# What squares of pair operators can't prove: 6 electrons in 5 orbitals of the molecule C=CSCNC with its H7–C1–C2–S dihedral at 0°

The molecule C₄H₉NS (SMILES C=CSCNC, with its heavy atoms numbered from the left), with its H7–C1–C2–S dihedral at 0°. Bond lengths in Å: C1–C2 1.32; C2–H9 1.08. We keep 6 electrons in 5 localized RHF/6-31G orbitals, and freeze the other 50. Filled in the mean field: 1 = σ(C2–H9), 2 = p(S), 3 = π(C1–C2). Empty: 4 = π*(C1–C2), 5 = σ*(C2–H9).

H = Σ h_pq E_pq + ½ Σ (pq|rs) (E_pq E_rs − δ_qr E_ps), where E_pq = a†_p↑ a_q↑ + a†_p↓ a_q↓. It is defined by these rounded integrals, in units of 10 millihartree, with h_pq = h_qp and (pq|rs) = (qp|rs) = (rs|pq). Any others are zero.
h11 = −260, h22 = −174, h33 = −202, h44 = −177, h55 = −168, h12 = −1, h15 = −20, h23 = −11, h24 = 7, h25 = −1, h34 = 29
(11|11) = 69, (11|22) = 23, (11|33) = 37, (11|44) = 40, (11|55) = 65, (22|22) = 46, (22|33) = 23, (22|44) = 24, (22|55) = 23, (33|33) = 45, (33|44) = 46, (33|55) = 37, (44|44) = 49, (44|55) = 40, (55|55) = 65
(13|13) = 2, (14|14) = 3, (15|15) = 16, (23|23) = 1, (24|24) = 2, (34|34) = 14, (35|35) = 1, (45|45) = 2
(11|15) = 1, (11|23) = 2, (11|24) = −3, (11|25) = 1, (11|34) = −12, (22|15) = 3, (22|23) = 1, (22|24) = 4, (22|34) = −4, (33|15) = 8, (33|24) = −4, (44|15) = 9, (44|24) = −4, (44|34) = −1, (55|15) = −1, (55|23) = 2, (55|24) = −3, (55|25) = 1, (55|34) = −11
(13|14) = −2, (13|35) = 1, (13|45) = −2, (14|35) = −2, (14|45) = 2, (15|23) = 1, (15|24) = −1, (15|34) = −4, (23|34) = −2, (24|34) = −1, (35|45) = −1

Proved bounds are rounded outwards, and gaps and percentages come from the printed numbers. Means, estimates and other approximate numbers below are rounded one at a time, so a list of them can miss its exact total in the last digit, and one that shows as zero may just be small.

A lower bound L on the lowest energy E of 6 electrons is proved by writing H − L as a sum of squares |A|² = A†A, plus terms that vanish for 6 electrons. Suppose that each A is a linear combination of annihilators and products of two annihilators, or is the adjoint of one. These are the D and Q conditions on the two-electron density matrix. How high can L be? It can't exceed the mean of H under any linear rule for taking means that gives 1 the mean 1, those vanishing terms the mean 0, and each such square a nonnegative mean, even if no state has those means. The aim is to build such a rule by hand, with as low an energy as possible, and then to find a square of another type that rules it out.

## How pairs couple

The mean-field determinant Φ = |22200⟩ has the energy −2·260 − 2·174 − 2·202 + 69 + 46 + 45 + 4·23 + 4·37 + 4·23 − 2·2 − 2·1 = −786. Let P_pp = a_p↓ a_p↑ and P_pq = a_q↓ a_p↑ + a_p↓ a_q↑ remove singlet pairs, and let R_pq = (√2 a_q↑ a_p↑, a_q↓ a_p↑ + a_q↑ a_p↓, √2 a_q↓ a_p↓) remove a triplet pair. Write P12 for P_pq with p = 1 and q = 2, and so on. Each of these operators with p ≠ q is √2 times a normalized one.

H moves a normalized pair from the filled orbitals i, j to the empty orbitals a, b with the amplitude (ia|jb) + (ib|ja) for a singlet and (ia|jb) − (ib|ja) for a triplet, except that each doubly occupied orbital brings a factor 1/√2. Where that factor occurs once, we use 0.7, which keeps the numbers rational and just shrinks that excitation by 1%.

| singlet from | to 44 | to 45 | to 55 |
| --- | --- | --- | --- |
| 11 | 3 | 0 | 16 |
| 12 | 0 | −1 | 0 |
| 13 | 0 | −6 | 0 |
| 22 | 2 | 0 | 0 |
| 23 | −1.4 | 0 | 0 |
| 33 | 14 | 0 | 1 |

| triplet from | to 45 |
| --- | --- |
| 12 | 1 |
| 13 | 2 |
| 23 | 0 |

## A density matrix that no state has

In a real state, each excitation with the amplitude t has to be paid for with a probability t² of being excited. But pair operators can't tell whether several excitations share the same probability. Choose some filled orbitals and as many empty ones, and let Ω be Φ with all the electrons of the first moved into the second. Match the pairs in the first set one-to-one with those in the second, singlets with singlets and triplets with triplets, and let χ be the sum of those pair excitations of Φ, each with the sign that lowers the energy. Then take means with
ρ = (|Φ⟩⟨Φ| + t |χ⟩⟨Φ| + t |Φ⟩⟨χ| + t² |Ω⟩⟨Ω|)/(1 + t²).
With two or more orbitals in each set, this isn't a positive operator. But if A removes two electrons, with the vectors of coefficients x on the chosen filled pairs and y on the chosen empty ones, then |AΦ| ≥ |x|, |AΩ| ≥ |y| and |⟨Aχ|AΦ⟩| ≤ |x||y|. So the mean of |A|² is at least (|x| − t|y|)²/(1 + t²) ≥ 0. The same holds if A adds two, with x and y exchanged, and operators that add or remove one electron don't see χ at all. With v = −⟨χ|H|Φ⟩, which is the sum of the sizes of the matched amplitudes with each triplet counted three times, and Δ for the energy of Ω above Φ, the mean of H lies (2tv − t²Δ)/(1 + t²) below that in Φ. The best t makes this √(Δ²/4 + v²) − Δ/2. Of the choices that empty just one orbital, the table has only the main ones.

| emptied | filled | v for the best matching | Δ | lowering |
| --- | --- | --- | --- | --- |
| 1 | 5 | 16 | 182 | 1.40 |
| 3 | 4 | 14 | 66 | 2.85 |
| 12 | 45 | 16 + 1 + 2 + 3·1 = 22 | 309 | 1.56 |
| 13 | 45 | 16 + 6 + 14 + 3·2 = 42 | 248 | 6.92 |
| 23 | 45 | 14 | 297 | 0.66 |

The best choice has Ω = |02022⟩ and
χ = (−P55†P11 + 0.5 P45†P13 − P44†P33 − 0.5 R45†·R13) Φ.
The best t is the unrounded lowering divided by v, so take t = 0.16. The mean of H is then −786 − 7.0912/1.0256 ≤ −792.91, and no proof from these squares can give a higher L.

For comparison, diagonalizing gives E ≈ −790.92, and solving the semidefinite program shows that the best such proof gives L ≈ −794.55 (both computed, not proved). So the true correlation energy is about 4.92, these squares allow 8.55, and ρ accounts for 55% of the difference.

## Looking for a square that it makes negative

The flaw in ρ is that one rare event, Ω, supports many excitations at once. An operator that undoes one electron's excitation can see that, because it meets every pair excitation that this electron is part of. So try squares of A + Σ c B, where A is E_ia, or the spin vector S_ia = ½ a_i† σ a_a with σ the Pauli matrices, and each B is an excitation E_bj or S_bj. Here i and j are among the orbitals that Ω empties, and a and b among those that it fills. Leaving out the factor 1/(1 + t²), the mean of |E_ia|² is 2t², from Ω, that of |E_bj|² is 2, from Φ, and that of E_ia†E_bj is t m, where m = ⟨χ|E_ai E_bj|Φ⟩. Different B have no cross terms. The best coefficients are therefore c = −t m/2, and leave (2 − Σ m²/2) t². For spin vectors, with m = ⟨χ|S_ai·S_bj|Φ⟩, each 2 becomes 1.5.

| A | m | lowest mean, divided by t² |
| --- | --- | --- |
| E15 | −2 with E51, 4 with E43 | −8.00 |
| E34 | 4 with E51, −2 with E43 | −8.00 |

The lowest mean is exactly zero for the other choices of A, which are E14, E35, S14, S15, S34 and S35.

So ρ fails the G condition. Take the square |E15 + 0.16 E51 − 0.32 E43|². Its values in Φ, between Φ and χ, and in Ω are 0.256, −1.6 and 2, so its mean is
(0.256 − 3.2 t + 2 t²)/(1 + t²) ≈ −0.20.
A square can't have a negative mean in any state, so no state, pure or mixed, has the one- and two-electron density matrices of ρ.

## What such squares add to the proof

A square can raise L only if it is negative under every rule that reaches L, and it stays useful in a tight proof only if it is nearly zero in the true ground state. These can pull apart, so beside each of the most negative ones, up to five in all, try the same operators with the coefficients that make it smallest in the ground state. The last column is the rise in the best L when that one square is allowed too (computed, not proved).

| operator to square | mean with ρ | mean in the ground state | rise in L |
| --- | --- | --- | --- |
| E15 + 0.16 E51 − 0.32 E43 | −0.200 | 0.176 | 0.12 |
| E15 + 0.09 E51 − 0.03 E43 | −0.026 | 0.002 | 0.99 |
| E34 − 0.32 E51 + 0.16 E43 | −0.200 | 0.177 | 0.13 |
| E34 − 0.03 E51 + 0.21 E43 | −0.031 | 0.002 | 1.16 |

## Result

It is proved that squares of pair operators alone can't give a bound above −792.91 for this Hamiltonian, which is about 20 millihartree below the computed E. With all the squares in the last table they would give about −792.86, and with every square of a one-electron operator (the full G condition) about −791.13.

# The same method for 6 electrons in 5 orbitals of the molecule C=CSCNC with its H7–C1–C2–S dihedral at 50°

The molecule C₄H₉NS (SMILES C=CSCNC, with its heavy atoms numbered from the left), turned about its C1–C2 bond so that the dihedral H7–C1–C2–S is 50° (from 1°). Bond lengths in Å: C1–C2 1.32; C2–H9 1.08. We keep 6 electrons in 5 localized RHF/6-31G orbitals, and freeze the other 50. Filled in the mean field: 1 = σ(C2–H9), 2 = p(S), 3 = π(C1–C2). Empty: 4 = π*(C1–C2), 5 = σ*(C2–H9).

H = Σ h_pq E_pq + ½ Σ (pq|rs) (E_pq E_rs − δ_qr E_ps), where E_pq = a†_p↑ a_q↑ + a†_p↓ a_q↓. It is defined by these rounded integrals, in units of 10 millihartree, with h_pq = h_qp and (pq|rs) = (qp|rs) = (rs|pq). Any others are zero.
h11 = −260, h22 = −175, h33 = −201, h44 = −178, h55 = −168, h12 = 1, h13 = −4, h14 = 1, h15 = −20, h23 = −12, h24 = 8, h25 = 1, h34 = 29, h35 = −1, h45 = −6
(11|11) = 69, (11|22) = 23, (11|33) = 37, (11|44) = 40, (11|55) = 64, (22|22) = 45, (22|33) = 23, (22|44) = 24, (22|55) = 23, (33|33) = 45, (33|44) = 46, (33|55) = 37, (44|44) = 49, (44|55) = 40, (55|55) = 65
(13|13) = 2, (14|14) = 3, (15|15) = 16, (23|23) = 1, (24|24) = 2, (34|34) = 14, (35|35) = 1, (45|45) = 2
(11|14) = −1, (11|15) = 1, (11|23) = 2, (11|24) = −3, (11|25) = −1, (11|34) = −12, (22|15) = 3, (22|23) = 1, (22|24) = 5, (22|34) = −4, (33|15) = 7, (33|24) = −4, (33|45) = −1, (44|15) = 9, (44|24) = −5, (44|34) = −1, (44|45) = −1, (55|14) = −1, (55|15) = −1, (55|23) = 2, (55|24) = −3, (55|25) = −1, (55|34) = −11, (55|45) = −1
(13|14) = −2, (13|35) = 1, (13|45) = −2, (14|35) = −2, (14|45) = 2, (15|23) = 1, (15|24) = −1, (15|34) = −4, (23|34) = −3, (24|34) = −1, (35|45) = −1

A lower bound L on the lowest energy E of 6 electrons is proved by writing H − L as a sum of squares |A|² = A†A, plus terms that vanish for 6 electrons. Suppose that each A is a linear combination of annihilators and products of two annihilators, or is the adjoint of one.

## How pairs couple

The mean-field determinant Φ = |22200⟩ has the energy −2·260 − 2·175 − 2·201 + 69 + 45 + 45 + 4·23 + 4·37 + 4·23 − 2·2 − 2·1 = −787.

| singlet from | to 44 | to 45 | to 55 |
| --- | --- | --- | --- |
| 11 | 3 | 0 | 16 |
| 12 | 0 | −1 | 0 |
| 13 | 0 | −6 | 0 |
| 22 | 2 | 0 | 0 |
| 23 | −1.4 | 0 | 0 |
| 33 | 14 | 0 | 1 |

| triplet from | to 45 |
| --- | --- |
| 12 | 1 |
| 13 | 2 |
| 23 | 0 |

## A density matrix that no state has

Of the choices that empty just one orbital, the table has only the main ones.

| emptied | filled | v for the best matching | Δ | lowering |
| --- | --- | --- | --- | --- |
| 1 | 5 | 16 | 182 | 1.40 |
| 3 | 4 | 14 | 62 | 3.01 |
| 12 | 45 | 16 + 1 + 2 + 3·1 = 22 | 310 | 1.55 |
| 13 | 45 | 16 + 6 + 14 + 3·2 = 42 | 244 | 7.03 |
| 23 | 45 | 14 | 292 | 0.67 |

The best choice has Ω = |02022⟩ and
χ = (−P55†P11 + 0.5 P45†P13 − P44†P33 − 0.5 R45†·R13) Φ.
The best t is the unrounded lowering divided by v, so take t = 0.17. The mean of H is then −787 − 7.2284/1.0289 ≤ −794.02, and no proof from these squares can give a higher L.

For comparison, diagonalizing gives E ≈ −792.25, and solving the semidefinite program shows that the best such proof gives L ≈ −795.67 (both computed, not proved). So the true correlation energy is about 5.25, these squares allow 8.67, and ρ accounts for 52% of the difference.

## Looking for a square that it makes negative

| A | m | lowest mean, divided by t² |
| --- | --- | --- |
| E15 | −2 with E51, 4 with E43 | −8.00 |
| E34 | 4 with E51, −2 with E43 | −8.00 |

The lowest mean is exactly zero for the other choices of A, which are E14, E35, S14, S15, S34 and S35.

So ρ fails the G condition. Take the square |E15 + 0.17 E51 − 0.34 E43|². Its values in Φ, between Φ and χ, and in Ω are 0.289, −1.7 and 2, so its mean is
(0.289 − 3.4 t + 2 t²)/(1 + t²) ≈ −0.22.
A square can't have a negative mean in any state, so no state, pure or mixed, has the one- and two-electron density matrices of ρ.

## What such squares add to the proof

The last column is the rise in the best L when that one square is allowed too (computed, not proved).

| operator to square | mean with ρ | mean in the ground state | rise in L |
| --- | --- | --- | --- |
| E15 + 0.17 E51 − 0.34 E43 | −0.225 | 0.197 | 0.07 |
| E15 + 0.09 E51 − 0.03 E43 | −0.025 | 0.001 | 1.07 |
| E34 − 0.34 E51 + 0.17 E43 | −0.225 | 0.202 | 0.05 |
| E34 − 0.03 E51 + 0.22 E43 | −0.033 | 0.005 | 0.89 |

## Result

It is proved that squares of pair operators alone can't give a bound above −794.02 for this Hamiltonian, which is about 18 millihartree below the computed E. With all the squares in the last table they would give about −794.15, and with every square of a one-electron operator (the full G condition) about −792.48.

# The same method for 6 electrons in 5 orbitals of the molecule C=CSCNC with its H7–C1–C2–S dihedral at 88°

The molecule C₄H₉NS (SMILES C=CSCNC, with its heavy atoms numbered from the left), turned about its C1–C2 bond so that the dihedral H7–C1–C2–S is 88° (from 1°). Bond lengths in Å: C1–C2 1.32; C2–H9 1.08. We keep 6 electrons in 5 localized RHF/6-31G orbitals, and freeze the other 50. Filled in the mean field: 1 = σ(C2–H9), 2 = p(S), 3 = π(C1–C2). Empty: 4 = π*(C1–C2), 5 = σ*(C2–H9).

H = Σ h_pq E_pq + ½ Σ (pq|rs) (E_pq E_rs − δ_qr E_ps), where E_pq = a†_p↑ a_q↑ + a†_p↓ a_q↓. It is defined by these rounded integrals, in units of 10 millihartree, with h_pq = h_qp and (pq|rs) = (qp|rs) = (rs|pq). Any others are zero.
h11 = −260, h22 = −178, h33 = −190, h44 = −186, h55 = −167, h12 = 2, h13 = −7, h14 = 1, h15 = −19, h23 = −14, h24 = 13, h25 = 3, h34 = 24, h35 = −3, h45 = −9
(11|11) = 69, (11|22) = 25, (11|33) = 35, (11|44) = 42, (11|55) = 64, (22|22) = 44, (22|33) = 23, (22|44) = 27, (22|55) = 24, (33|33) = 44, (33|44) = 44, (33|55) = 35, (44|44) = 48, (44|55) = 41, (55|55) = 65
(13|13) = 2, (14|14) = 3, (15|15) = 16, (23|23) = 1, (24|24) = 4, (34|34) = 12, (35|35) = 1, (45|45) = 2
(11|14) = −2, (11|15) = 1, (11|23) = 3, (11|24) = −5, (11|25) = −2, (11|34) = −11, (11|35) = 1, (22|14) = 1, (22|15) = 3, (22|23) = 1, (22|24) = 5, (22|25) = 1, (22|34) = −4, (22|45) = 1, (33|13) = 1, (33|15) = 6, (33|24) = −6, (33|34) = 3, (33|45) = −1, (44|13) = 1, (44|15) = 9, (44|23) = 2, (44|24) = −6, (44|34) = −4, (44|45) = −1, (55|14) = −1, (55|15) = −1, (55|23) = 3, (55|24) = −5, (55|25) = −2, (55|34) = −10, (55|35) = 2
(12|13) = 1, (12|14) = −1, (12|15) = −1, (12|45) = −1, (13|14) = −2, (13|35) = 1, (13|45) = −2, (14|15) = 1, (14|35) = −1, (14|45) = 2, (15|23) = 1, (15|24) = −2, (15|34) = −4, (15|35) = −1, (23|24) = −1, (23|34) = −3, (24|25) = 1, (34|35) = −1, (34|45) = −1, (35|45) = −1

A lower bound L on the lowest energy E of 6 electrons is proved by writing H − L as a sum of squares |A|² = A†A, plus terms that vanish for 6 electrons. Suppose that each A is a linear combination of annihilators and products of two annihilators, or is the adjoint of one.

## How pairs couple

The mean-field determinant Φ = |22200⟩ has the energy −2·260 − 2·178 − 2·190 + 69 + 44 + 44 + 4·25 + 4·35 + 4·23 − 2·2 − 2·1 = −773.

| singlet from | to 44 | to 45 | to 55 |
| --- | --- | --- | --- |
| 11 | 3 | 1.4 | 16 |
| 12 | 0 | −2 | 0 |
| 13 | 0 | −5 | −1.4 |
| 22 | 4 | 1.4 | 0 |
| 23 | 0 | 0 | 0 |
| 33 | 12 | −1.4 | 1 |

| triplet from | to 45 |
| --- | --- |
| 12 | 2 |
| 13 | 3 |
| 23 | 0 |

## A density matrix that no state has

Of the choices that empty just one orbital, the table has only the main ones.

| emptied | filled | v for the best matching | Δ | lowering |
| --- | --- | --- | --- | --- |
| 1 | 5 | 16 | 180 | 1.41 |
| 3 | 4 | 12 | 48 | 2.83 |
| 12 | 45 | 16 + 2 + 4 + 3·2 = 28 | 294 | 2.64 |
| 13 | 45 | 16 + 5 + 12 + 3·3 = 42 | 224 | 7.62 |
| 23 | 45 | 1.4 + 12 = 13.4 | 275 | 0.65 |

The best choice has Ω = |02022⟩ and
χ = (−P55†P11 + 0.5 P45†P13 − P44†P33 − 0.5 R45†·R13) Φ.
The best t is the unrounded lowering divided by v, so take t = 0.18. The mean of H is then −773 − 7.8624/1.0324 ≤ −780.61, and no proof from these squares can give a higher L.

For comparison, diagonalizing gives E ≈ −778.31, and solving the semidefinite program shows that the best such proof gives L ≈ −782.37 (both computed, not proved). So the true correlation energy is about 5.31, these squares allow 9.37, and ρ accounts for 57% of the difference.

## Looking for a square that it makes negative

| A | m | lowest mean, divided by t² |
| --- | --- | --- |
| E15 | −2 with E51, 4 with E43 | −8.00 |
| E34 | 4 with E51, −2 with E43 | −8.00 |

The lowest mean is exactly zero for the other choices of A, which are E14, E35, S14, S15, S34 and S35.

So ρ fails the G condition. Take the square |E15 + 0.18 E51 − 0.36 E43|². Its values in Φ, between Φ and χ, and in Ω are 0.324, −1.8 and 2, so its mean is
(0.324 − 3.6 t + 2 t²)/(1 + t²) ≈ −0.25.
A square can't have a negative mean in any state, so no state, pure or mixed, has the one- and two-electron density matrices of ρ.

## What such squares add to the proof

The last column is the rise in the best L when that one square is allowed too (computed, not proved).

| operator to square | mean with ρ | mean in the ground state | rise in L |
| --- | --- | --- | --- |
| E15 + 0.18 E51 − 0.36 E43 | −0.251 | 0.210 | 0.26 |
| E15 + 0.09 E51 − 0.04 E43 | −0.037 | 0.002 | 1.12 |
| E34 − 0.36 E51 + 0.18 E43 | −0.251 | 0.235 | 0.12 |
| E34 − 0.04 E51 + 0.26 E43 | −0.040 | 0.016 | 0.25 |

## Result

It is proved that squares of pair operators alone can't give a bound above −780.61 for this Hamiltonian, which is about 23 millihartree below the computed E. With all the squares in the last table they would give about −781.07, and with every square of a one-electron operator (the full G condition) about −778.57.